Closed-form bounds for an acyclic C₁₄H₁₆ hydrocarbon in the Hubbard model

The molecule is C₁₄H₁₆, with the SMILES C=CC=CC=CC(C=C)=CC=CC=C. Its 14 carbons, numbered in that order, have one π orbital each, and the 13 bonds are 1–2–…–9, 10–11–12–13–14 and 7–10. The Hamiltonian is H = −t Σ hᵢⱼ + U Σ nᵢ↑nᵢ↓, where hᵢⱼ = Σσ (c†ᵢσ cⱼσ + h.c.) hops along a bond. Here t = 1 and U = 3, so energies are in units of t.

We bracket E₀, the lowest energy of this finite lattice model with 14 π electrons, from the bond graph and its spectrum. Working figures are rounded, while bounds come from interval arithmetic.

Bounds are rounded outwards (lower ones down, upper ones up), and working figures to the nearest. Gaps and percentages come from the printed bounds.

The graph is bipartite, with the seven atoms 1, 3, 5, 7, 9, 11 and 13 on one sublattice and seven on the other, so by Lieb's theorem the ground state has spin 0. Its adjacency matrix A has no zero eigenvalues, and the eigenvalues are ±x, where y = x² solves y⁷ − 13y⁶ + 65y⁵ − 158y⁴ + 194y³ − 113y² + 25y − 1 = 0. So x = 2.08635, 1.77772, 1.61803, 1.19845, 1, 0.61803 and 0.22497. Dropping the repulsion gives E₀ ≥ −2Σx ≥ −17.048.

Langer and Mattis's bound splits H − 10.5 by spin, into two copies of Tσ + 0.75Σsᵢ(nᵢσ − ½), where Tσ is one spin's hopping and sᵢ = 2nᵢ,−σ − 1 = ±1 is conserved. With s the diagonal matrix of those signs, each is at least −½tr√(A² + 0.5625 − 0.75(As + sA)). Changing sign on one sublattice reverses only the last term, so by concavity it can be dropped:
E₀ ≥ 10.5 − tr√(A² + 0.5625) ≈ 10.5 − 2(2.2171 + 1.9295 + 1.7834 + 1.4138 + 1.2500 + 0.9718 + 0.7830) = −10.1972, and the certified bound is E₀ ≥ −10.198.

Counting closed walks avoids the eigenvalues. From tr A² = 26, Jensen's inequality gives E₀ ≥ 10.5 − 14√(13/7 + 0.5625) ≥ −11.278. The graph has 13 bonds, 13 two-bond paths, 13 three-bond paths and one three-armed star, so tr A⁴ = 2×13 + 4×13 = 78 and tr A⁶ = 2×13 + 12×13 + 6×13 + 12×1 = 272. The Gauss rule with these moments of y = x² has nodes at the roots of 104y² − 445y + 247, 0.6555 and 3.6234, with weights 8.3315 and 5.6685. It can only overestimate √(y + 0.5625), whose fourth derivative is negative, so E₀ ≥ −10.293, which recovers 91% of the 1.080 that Jensen lost.

For upper bounds, let the two spins fill the negative levels of −A with opposite staggered potentials ±Δ. At Δ = 1, with ω = √(x² + Δ²), each eigenvalue ±x contributes −x²/ω to the hopping energy and Δ/ω to the total staggered moment.

x | eigenvalues | ω | x²/ω | Δ/ω
2.08635 | 2 | 2.3136 | 1.8814 | 0.4322
1.77772 | 2 | 2.0397 | 1.5494 | 0.4903
1.61803 | 2 | 1.9021 | 1.3764 | 0.5257
1.19845 | 2 | 1.5609 | 0.9202 | 0.6407
1.00000 | 2 | 1.4142 | 0.7071 | 0.7071
0.61803 | 2 | 1.1756 | 0.3249 | 0.8506
0.22497 | 2 | 1.0250 | 0.0494 | 0.9756

The hopping energy is −13.6176, and the moment per atom is m = 0.66031. Each atom's double occupancy is (1 − mᵢ²)/4, and uneven moments only lower the total, so this spin-density wave's repulsion is at most 10.5(1 − m²) ≈ 5.9219, and E₀ ≤ −7.695. A self-consistent unrestricted determinant reaches −7.741, with |n↑ − n↓| = 0.78 (1, 14), 0.77 (9), 0.64 (6, 10), 0.63 (3, 12), 0.62 (4, 5, 8), 0.61 (11), 0.60 (2, 13) and 0.52 (7) on the atoms in brackets.

The free determinant Φ can also be mixed with Σ(nᵢ↑ − ½)(nᵢ↓ − ½)Φ. Φ's bond orders pᵢⱼ = (sign A)ᵢⱼ are 0.857 (1–2), 0.500 (2–3), 0.747 (3–4), 0.542 (4–5), 0.739 (5–6), 0.503 (6–7), 0.432 (7–8), 0.650 (7–10), 0.892 (8–9), 0.576 (10–11), 0.726 (11–12), 0.509 (12–13) and 0.850 (13–14). Before rounding, they have Σp⁴ = 3.262 over all pairs and Σp³ = 4.246 over bonds. By Wick's theorem the new state has norm² v = (14 + 2×3.262)/16 = 1.283, and lies (17.047 + 2×4.246)/(4v) = 4.976 above Φ. This two-state mixture has about −6.547 + 2.488 − √(2.488² + 9v), and gives E₀ ≤ −8.270.

A product of singlets puts the two-electron ground state on 1–2, 3–4, 5–6, 7–10, 8–9, 11–12 and 13–14 (1.5 − √6.25 = −1.0000 each). The other six bonds average to zero, so E₀ ≤ −7.000.

With the two-state mixture, −10.198 ≤ E₀ ≤ −8.270, a gap of 23% of that state's binding energy from separate atoms. Redoing the closed-form constructions at other U, with Δ retuned (to 0, the free determinant, for U ≤ 1), gives:

U | E₀ ≥ | ≤ spin-density wave | ≤ two-state mixture | ≤ product of singlets | gap to the best of these
0.5 | −15.442 | −15.297 | −15.360 | −12.358 | 0.53%
1 | −14.084 | −13.547 | −13.792 | −10.930 | 2.1%
2 | −11.891 | −10.178 | −10.923 | −8.652 | 8.9%
4 | −8.863 | −6.067 | −5.727 | −5.798 | 46%
8 | −5.625 | −3.192 | 4.046 | −3.304 | 70%
16 | −3.113 | −1.617 | 23.151 | −1.723 | 81%